The order of 2 forms of HO₂⁺, by two-sided energy bounds

A. HOO⁺ lies in the yz plane, with z pointing from O to O′ and H on the +y side. It has O–H = 1.03 Å, O–O′ = 1.19 Å and ∠HOO′ = 112°. Its state is the lowest ¹A′ in Cs, from 3a′² 4a′² 5a′² 6a′² 1a″² 7a′².
B. HOO⁺ lies in the yz plane, with z pointing from O to O′ and H on the +y side. It has O–H = 1.03 Å, O–O′ = 1.22 Å and ∠HOO′ = 117°. Its state is the lowest ³A″ in Cs, from 3a′² 4a′² 5a′² 6a′² 1a″² 7a′¹ 2a″¹.

At each geometry Ĥ is the Coulomb Hamiltonian of 12 electrons (4 more are frozen) in 9 orbitals: the highest occupied orbitals of restricted Hartree–Fock in cc-pVTZ, and the virtual combinations that complete the STO-3G space by largest overlap. Its rounded integrals define a finite-basis problem, not the continuum one. Bound the energy differences, in mEh, from k Lanczos steps on each Hartree–Fock (HF) determinant. Bounds are rounded outwards. Widths are taken from the printed bounds; other table entries, intermediate steps and diagnostics use unrounded values.

As exceptions, Ritz differences, bounds on differences and percentages based on them come from bounds that are already rounded. The percentage after “at least” is rounded down.

Count each spectrum from its own HF energy (−149.801 Eh for A), so that the first Lanczos element is a₁ = 0. Later diagonal elements are a_k, and off-diagonal ones b_k. β is the second level rounded down, proved by an untimed Cholesky factorization of the whole matrix with its lowest state lifted. Percentages are the largest uncertified weights of excitations.
form | HF energy | states | second level | β | largest part of b₁² | b₁ | a₂ | b₂
A | 0 | 1316 | 91% 7a′² → 2a″² | 60 | 17% 6a′ 1a″ → 2a″ 9a′ | 531.72 | 2373.70 | 1054.04
B | −40.09188 | 1722 | 60% 6a′ → 7a′ | 134 | 11% 5a′ 1a″ → 2a″ 9a′ | 452.17 | 2316.78 | 910.83

The lowest Ritz value U is an upper bound, and Temple's U − σ²/(β − U) a lower one. Lehmann's, the best from the same moments, is the lowest level after adding the diagonal element that makes β an eigenvalue. Take k = 2. For B, U = 2316.78/2 − √(2316.78²/4 + 452.17²) ≈ −85.12, with the residual σ = 910.83×85.12/√(452.17² + 85.12²) = 168.50, so Temple gives −85.12 − 168.50²/219.12 > −214.8. Lehmann's extra element is 134 + 910.83²/(2316.78 − 134 + 452.17²/134) = 357.7, which gives −199.3. For A, U = 2373.70/2 − √(2373.70²/4 + 531.72²) ≈ −113.66, with the residual σ = 1054.04×113.66/√(531.72² + 113.66²) = 220.33, so Temple gives −113.66 − 220.33²/173.66 ≈ −393.3. Lehmann's extra element is 60 + 1054.04²/(2373.70 − 60 + 531.72²/60) = 218.1, which gives −356.0.

To enclose the difference between A and B (uncertified, 2.384), start from that of the HF energies, add a bound on the first one's correlation energy, and subtract the opposite bound on the second's. The correlation energies shown use Lehmann's bound:
k | ms | correlation, B | correlation, A | Ritz difference (no bound) | Temple | Lehmann | width/difference
1 | 5 | [−1525.9, 0] | [−4712.2, 0] | 40.1 | [−4672.2, 1566.0] | [−4672.2, 1566.0] | 2600
2 | 11 | [−199.3, −85.1] | [−356.0, −113.6] | 11.6 | [−268.2, 141.3] | [−230.9, 125.8] | 150
3 | 16 | [−122.4, −95.2] | [−188.5, −130.0] | 5.29 | [−75.6, 42.4] | [−53.3, 32.5] | 36
4 | 21 | [−108.4, −98.2] | [−156.1, −135.1] | 3.19 | [−31.8, 20.9] | [−17.9, 13.4] | 13
6 | 32 | [−103.3, −100.8] | [−142.5, −138.7] | 2.19 | [−5.1, 8.5] | [−1.7, 4.7] | 2.7
8 | 43 | [−102.36, −101.82] | [−140.24, −139.48] | 2.43 | [0.84, 3.89] | [1.67, 2.98] | 0.55
10 | 55 | [−102.10, −101.99] | [−139.85, −139.65] | 2.43 | [1.91, 2.69] | [2.23, 2.55] | 0.13
12 | 65 | [−102.043, −102.018] | [−139.754, −139.706] | 2.40 | [2.284, 2.460] | [2.355, 2.429] | 0.031
16 | 87 | [−102.031, −102.029] | [−139.738, −139.735] | 2.39 | [2.357, 2.393] | [2.382, 2.388] | 0.0025

Against the uncertified −102.03 and −139.74, the printed upper bounds at k = 4 are off by 3.83 and 4.64, which cancel to 0.81 in their difference. In the enclosure they add, along with Lehmann's 6.37 and 16.36, to 31.2 before its own rounding. The first row to prove that A lies above B is k = 8. Correlation within this space lowers the difference by at least 94%.

form | largest weights (uncertified) | correlation, k = 16 | above B | kJ/mol | CCSD(T), kJ/mol
A | 91% RHF and 3.3% 1a″² → 2a″² | [−139.738, −139.735] | [2.382, 2.388] | [6.25, 6.27] | 23.2
B | 93% ROHF | [−102.031, −102.029] | 0 | 0 | 0

No other symmetry of the same spin in this space falls below these bounds. The last column, uncertified, correlates the valence electrons in all of cc-pVTZ. It puts A 271% above the middle of its interval, an effect of the small space that the bounds do not cover.